The quantum defect of the 1s ns series around a charge 8 with an inner particle of mass 5 and charge −1

In atomic units and in the continuum, with a fixed centre, H = p₁²/10 + p₂²/2 − 8/r₁ − 8/r₂ + 1/r₁₂. Write its levels with L = 0 and even parity as −160 + εₙ, for n = 1, 2, …, and bound εₙ.

Final and intermediate bounds are rounded outwards (lower ones down, upper ones up), with their coefficients rounded in the safe direction. Gaps come from the printed bounds.

1. Projection. Let P put particle 1 in e^(−40r), at −160. States orthogonal to P lie above −40 − 32 = −72 even without repulsion. As ⟨r₁²⟩ = 3/1600 ≤ 0.0434², Pr₁₂P ≤ √(r² + 0.0434²)P, with r = r₂. By Cauchy–Schwarz 1/r₁₂ ≥ P(Pr₁₂P)⁻¹P, so the εₙ lie above the s levels of V = −8/r + 1/√(r² + 0.0434²).

2. Tangents. With y = r/0.0434, the repulsion is 0.0434f(y)/r², where f = y²/√(1 + y²). Its slope y(y² + 2)/(1 + y²)^(3/2) rises until y = √2 and then stays above 1, so f lies above its tangents of slope at most 1, whose coefficients are rounded down here. Each gives a Coulomb potential with a 1/r² term, which is solved by lowering ℓ and n by some δ. The rows include the best of six tangents tried.
At y = 8/15, the line 0.836y − 0.196 gives V ≥ −7.164/r − 0.00851/r², δ = 0.5 − √(0.5² − 0.01702) ≤ 0.0174 and ε₁ ≥ −7.164²/(2·0.9826²) ≥ −26.58.
At y = 3/4, the line 0.984y − 0.288 gives V ≥ −7.016/r − 0.0125/r², δ = 0.5 − √(0.5² − 0.025) ≤ 0.0257 and ε₁ ≥ −7.016²/(2·0.9743²) ≥ −25.93.
At y² = (√5 − 1)/2, the line y − 0.301 gives V ≥ −7/r − 0.0131/r², δ = 0.5 − √(0.5² − 0.0262) ≤ 0.0270 and ε₁ ≥ −7²/(2·0.973²) ≥ −25.88.

3. Trial states. The cloud of e^(−40r) has the potential 1/r − (40 + 1/r)e^(−80r) < 1/r. So outer orbitals of charge 7 give εₙ ≤ −49/(2n²), by min–max. For e^(−7r) the exponential term takes off a further (7/47)³·(40 + 47) ≥ 0.28, so ε₁ ≤ −49/2 − 0.28 = −24.78.

Result: −25.88 ≤ ε₁ ≤ −24.78. Relative to the fully screened binding energy, 49/2, the gaps are 7.3% (slope 0.836), 4.7% (slope 0.984) and 4.5% (slope 1). Higher up, with the best of these lines each time:
−6.30 ≤ −7²/(2·1.973²) ≤ ε₂ ≤ −49/8 ≤ −6.12
−2.772 ≤ −7²/(2·2.973²) ≤ ε₃ ≤ −49/18 ≤ −2.722
−0.991 ≤ −7²/(2·4.973²) ≤ ε₅ ≤ −49/50 = −0.98
−0.06142 ≤ −7²/(2·19.973²) ≤ ε₂₀ ≤ −49/800 = −0.06125
Every member's quantum defect lies between 0 and 0.0270.